A Delsarte–Yudin test of the axes through a regular simplex with 19 vertices as a ground state of exp(−r²) on ℝP¹⁷

N = 19 undirected axes in ℝ¹⁸ act as classical particles. Two at an angle θ have the distance r = sin θ. The energy E sums exp(−r²) over all 171 pairs, and E₀ is its minimum. The candidate is the axes through the vectors in ℝ¹⁹ with 1 entry 18 and 18 entries −1, normalized, in the hyperplane of zero sum.

Bounds are rounded outwards (lower ones down, upper ones up).

Each has squared length 342. Moving j of the positive entries, in C(1, j) C(18, j) ways, lowers the dot product by 361j, so the inner product of the unit vectors is 1 − (19/18)j. For axes these inner products are squared.

With t = cos²θ, a pair has f(t) = exp(t − 1). The zonal polynomials of ℝP¹⁷ are P₁ = (18t − 1)/17, P₂ = (440t² − 120t + 3)/323, P₃ = (4576t³ − 2640t² + 330t − 5)/2261, … Decimals are calculated from unrounded values, and then rounded.
t | partners n | f | P₁ | P₂ | P₃
1/324 | 18 | 0.36901663 | −1/18 | 107/13122 | −6592/3720087
So E/N = ½ Σ n f = 3.32115. The candidate's structure factors S_k = 1 + Σ n P_k are S₁ = 0, S₂ = 836/729, S₃ = 400159/413343, so it's a 1-design. Any configuration's S_k are sums of squares, and for h = Σ c_k P_k,
2E/N = 19c₀ − h(1) + Σ n (f − h) + Σ_(k≥1) c_k S_k.
A bound needs h ≤ f and c₁, c₂, … ≥ 0.

Equality needs h to touch f at the candidate's value of t, tangentially. That takes degree 1, which the design's strength covers. At t = 1/324, f = 0.36901663 and f′ = 0.36901663, so the tangent is h = 0.38837861 + 0.3485157 P₁. The slack f − h = (t − 1/324)² f⁽²⁾(ξ)/2 is nonnegative, like every derivative of f.

Hence E₀/N ≥ (19c₀ − h(1))/2 ≈ (19 × 0.38837861 − 0.73689431)/2. Both slack sums vanish exactly on the candidate, so it is a ground state, and 3.321149 ≤ E₀/N ≤ 3.321150. Newton's products have no negative coefficient on P₁, P₂, …, so the proof works for every f with nonnegative derivatives: the candidate is universally optimal in Cohn and Kumar's sense.